Ground-state phase diagram of the 3-state Potts model on the NbO net

The infinite NbO net consists of the integer points (x, y, z) with one or two odd coordinates, with metric R² = x² + y² + z². Each site has one of 3 colours s, and H = Σ J δ(sᵢ, sⱼ), counting each pair once, with couplings labelled by symmetry class.

class | R² | example | pairs per site
1 | 1 | (1,0,0) to (1,1,0) | 2
2 | 2 | (1,0,0) to (0,1,0) | 4
3 | 3 | (1,1,0) to (0,0,1) | 4

Bound the ground-state energy per site, E₀, for all real J₁, J₂ and J₃.

With spatial averages P = ⟨δ(sᵢ, sⱼ)⟩, the energy per site is E = 2J₁P₁ + 4J₂P₂ + 4J₃P₃. An inequality that holds in every state of a small cluster can be averaged over all the cluster's symmetry images. That makes it a linear constraint on these moments in any configuration, periodic or not. Below, a, b, c, … are the values on a cluster's sites, in order, and brackets give the classes of their pairs.

On the right triangle a (1,0,0), b (0,1,0), c (1,1,0) [ac, bc in class 1; ab in 2], weights 1, 1, −1 give ⟨Σ N²⟩ = 3 − 4P₁ + 2P₂ ≥ 1, or L₁ = 1 − 2P₁ + P₂ ≥ 0. Here N is the total weight of the sites of one colour, and 3 integers with a given sum have the least Σ N² when as equal as possible.
On the right triangle a (1,0,0), b (1,1,0), c (0,0,1) [ab in 1; ac in 2; bc in 3], weights −1, 1, 1 give ⟨Σ N²⟩ = 3 − 2P₁ − 2P₂ + 2P₃ ≥ 1, or L₂ = 1 − P₁ − P₂ + P₃ ≥ 0.
On the sites of L₂, weights 1, 1, −1 give ⟨Σ N²⟩ = 3 + 2P₁ − 2P₂ − 2P₃ ≥ 1, or L₃ = 1 + P₁ − P₂ − P₃ ≥ 0.
On a (1,0,0), b (0,1,0), c (1,1,0), d (0,0,1), e (1,0,1) [ac, ae, bc, de in 1; ab, ad, bd, ce in 2; be, cd in 3], unit weights give ⟨Σ N²⟩ = 5 + 8P₁ + 8P₂ + 4P₃ ≥ 4+4+1, or L₄ = −1 + 2P₁ + 2P₂ + P₃ ≥ 0.
On the sites of L₄, weights 1, 1, −1, 1, −1 give ⟨Σ N²⟩ = 5 − 8P₁ + 8P₂ − 4P₃ ≥ 1, or L₅ = 1 − 2P₁ + 2P₂ − P₃ ≥ 0.
On the octahedron a (1,0,0), b (0,1,0), c (1,1,0), d (0,0,1), e (1,0,1), f (0,1,1), with [ab] for δ(a, b), add these lines, whose means follow the arrows:
  2([ac] + [ae] + [bc] + [bf] + [de] + [df]) → 12P₁
  [ab] + [ad] + [bd] + [ce] + [cf] + [ef] → 6P₂
  2([af] + [be] + [cd]) → 6P₃
Over 3⁶ states the least sum is 4, so L₆ = −2 + 6P₁ + 3P₂ + 3P₃ ≥ 0.

These, with the obvious P₁ ≥ 0 and P₃ ≥ 0, enclose a polytope with 8 vertices. As E is linear, its least value at a vertex bounds E₀ from below.

vertex | k with Lₖ = 0 | P₁ | P₂ | P₃ | E
I | 1, 2, 3, 5 | 1 | 1 | 1 | 2J₁ + 4J₂ + 4J₃
II | 3, 4, 5 | 0 | 0 | 1 | 4J₃
III | 1, 2 | 2/3 | 1/3 | 0 | (4J₁ + 4J₂)/3
IV | 1, 4, 5 | 1/2 | 0 | 0 | J₁
V | 4, 6 | 1/6 | 1/3 | 0 | (J₁ + 4J₂)/3
VI | 2, 3 | 0 | 1 | 0 | 4J₂
VII | 6 | 0 | 2/3 | 0 | 8J₂/3
VIII | 4, 6 | 0 | 1/3 | 1/3 | (4J₂ + 4J₃)/3

Periodic structures realize these:
I: colour 1 everywhere.
II: colour 1 at (0,1,0); colour 2 at (1,0,0); otherwise colour 3, with periods (1,1,1), (1,−1,1), (−1,1,1) (3-site cell).
III: colour 1 where y ≡ 0 mod 2; otherwise colour 2 (6-site cell).
IV: colour 1 at (0,1,0), (0,1,1); colour 2 at (0,0,1), (1,0,1); otherwise colour 3, with periods (2,0,0), (0,2,0), (0,0,2) (6-site cell).
V: colour 1 at (0,1,0), (0,0,1); colour 2 at (1,0,1), (0,1,1); otherwise colour 3, with periods (2,0,0), (0,2,0), (0,0,2) (6-site cell).
VI: colour 1 where x + y + z ≡ 0 mod 2; otherwise colour 2 (6-site cell).
VII: colour 1 at (0,1,0); colour 2 at (1,0,0), (0,0,1); otherwise colour 3, with periods (2,0,0), (0,2,0), (0,0,2) (6-site cell).
VIII: colour 1 at (1,0,0), (0,0,1); colour 2 at (0,1,0), (1,0,1); otherwise colour 3, with periods (2,0,0), (0,2,0), (0,0,2) (6-site cell).

As all 8 are realized, the bound is always exact. A realized vertex is a ground state wherever no adjacent vertex (in brackets) is lower, for example:
II: J₁ + 2J₂ ≥ 0 (I), J₁ ≥ 4J₃ (IV), J₂ ≥ J₃ (VI), J₂ ≥ 2J₃ (VIII).
III: J₁ + 4J₂ + 6J₃ ≥ 0 (I), J₁ + 4J₂ ≤ 0 (IV), 2J₂ ≥ J₁ (VI).
IV: J₁ + 4J₂ + 4J₃ ≥ 0 (I), 4J₃ ≥ J₁ (II), J₁ + 4J₂ ≥ 0 (III), 2J₂ ≥ J₁ (V).
V: J₁ ≥ 2J₂ (IV), 4J₂ ≥ J₁ (VII), 4J₃ ≥ J₁ (VIII).
VI: J₁ + 2J₃ ≥ 0 (I), J₃ ≥ J₂ (II), J₁ ≥ 2J₂ (III), J₂ ≤ 0 (VII).
VII: J₁ ≥ 4J₂ (V), J₂ ≥ 0 (VI), J₃ ≥ J₂ (VIII).
VIII: 2J₃ ≥ J₂ (II), J₁ ≥ 4J₃ (V), J₂ ≥ J₃ (VII).

The last table starts from the box in which each moment has its own range, and admits the Lₖ by cluster size. It counts the region's vertices and those that a structure realizes. The searches whose results were kept took 0.09 s, with candidate clusters and inequalities already listed.

inequalities | vertices | realized | relative volume
none | 8 | 3 | 2.89
up to 3 sites | 7 | 5 | 1.37
up to 5 sites | 6 | 5 | 1.004
up to 6 sites | 8 | 8 | 1.000